8 repelling beads joined by 11 springs

Classical beads a to h move in a plane. Each of the springs ab, bc, be, cd, cf, ch, de, dh, ef, eh, fg has the energy r²/2, and each of the 28 pairs of beads adds 1/r, r being their distance. Springs can cross. Enclose the lowest energy E₀.

Bounds are rounded outwards (lower ones down, upper ones up), the best c down, and energies in other dimensions up. Unless stated otherwise, gaps come from the printed bounds.

For any w > 0, 1/r ≥ m(w) − wr²/2 with m = (3/2)w^(1/3), and equality at w = 1/r³. Giving each pair a weight w leaves Σ m(w) plus a quadratic form in the positions, with the matrix Ω = L − L(w), where L is the springs' graph Laplacian and L(w) that of the weights. So Ω ⪰ 0 proves E₀ ≥ Σ m(w).

Equal weights. The degrees are 1, 3, 4, 3, 4, 3, 1, 3, and det(λ − L) = λ(λ − 4)²(λ² − 4λ + 2)(λ³ − 10λ² + 26λ − 16). Its lowest nonzero root, 0.5858, must cover the eigenvalue 8w of L(w), so w = 0.07322 (rounded down) and E₀ ≥ 17.57.

Paths. There are 11, 10, 6, 1 pairs at graph distances D = 1, 2, 3, 4. Try w = c/D³. By Cauchy–Schwarz a pair's r² is at most D times the sum of r² along a shortest path, so it loads each spring there by c/D², shared equally among such paths. The loads, divided by c, are
bc be cf ef: 1 + (11/4)/4 + 2/9 + (1/2)/16 = 1.941
ab fg: 1 + 2/4 + 3/9 + 1/16 = 1.8958
cd ch de eh: 1 + (5/4)/4 + 1/9 = 1.4236
dh: 1
Loads up to 1 keep Ω ⪰ 0, so c ≈ 0.5152. The unrounded c gives m ≈ 1.2025, 0.6012, 0.4008, 0.3006 and E₀ ≥ 21.94. Testing Ω directly allows c = 0.5696, for 22.69.

Free weights. E is convex in the Gram matrix of the beads, so its minimum in 7 dimensions is easy to find, and its unrounded distances give the best w, here rounded down.
pairs | D | r | w | m | r in 2D
ab fg | 1 | 1.267 | 0.492 | 1.1842 | 1.27
bc be cf ef | 1 | 1.328 | 0.427 | 1.1295 | 1.03–1.62
cd ch de eh | 1 | 1.143 | 0.67 | 1.3126 | 1.00–1.31
dh | 1 | 0.954 | 1.15 | 1.5715 | 0.88
ac ae cg eg | 2 | 2.540 | 0.061 | 0.5905 | 2.26–2.88
bd bh df fh | 2 | 1.916 | 0.142 | 0.7826 | 1.95–2.34
bf | 2 | 2.056 | 0.115 | 0.7294 | 1.87
ce | 2 | 1.059 | 0.841 | 1.4159 | 0.82
ad ah dg gh | 3 | 3.084 | 0.0341 | 0.4864 | 3.06–3.57
af bg | 3 | 3.212 | 0.0301 | 0.4666 | 2.98
ag | 4 | 4.238 | 0.0131 | 0.3536 | 3.88
Ω has the diagonal 0.275, 1.225, 0.843, 0.158, 0.843, 1.225, 0.275, 0.158, and exact elimination finds only the positive pivots 0.275, 0.285, 0.09, 0.006, 0.004, 0.03, 0.0005. So E₀ ≥ 24.57. Weights of 14 digits (<0.01 s) give 24.58, and with the best of 150 descents in 2D,
24.58 ≤ E₀ ≤ 25.16.

Relative to the upper bound, the gap is 30% with equal weights, 13% with paths, 9.8% with the best c and 2.3% with free weights. The relaxed optimum spans 4 dimensions (numerically), with Σx² = 11.1, 5.25, 0.561, 0.455 along its principal axes. The trial has Σx² = 9.99, 7.93. Of the gap, from unrounded values, 2.6% is the quadratic form Ω, and the tangents lose 97.4%, led by the rows of bc (39.3%), cd (17.0%) and ce (14.9%). The best energies found in 1D (29.03) and in 3D (24.66) obey the same bound.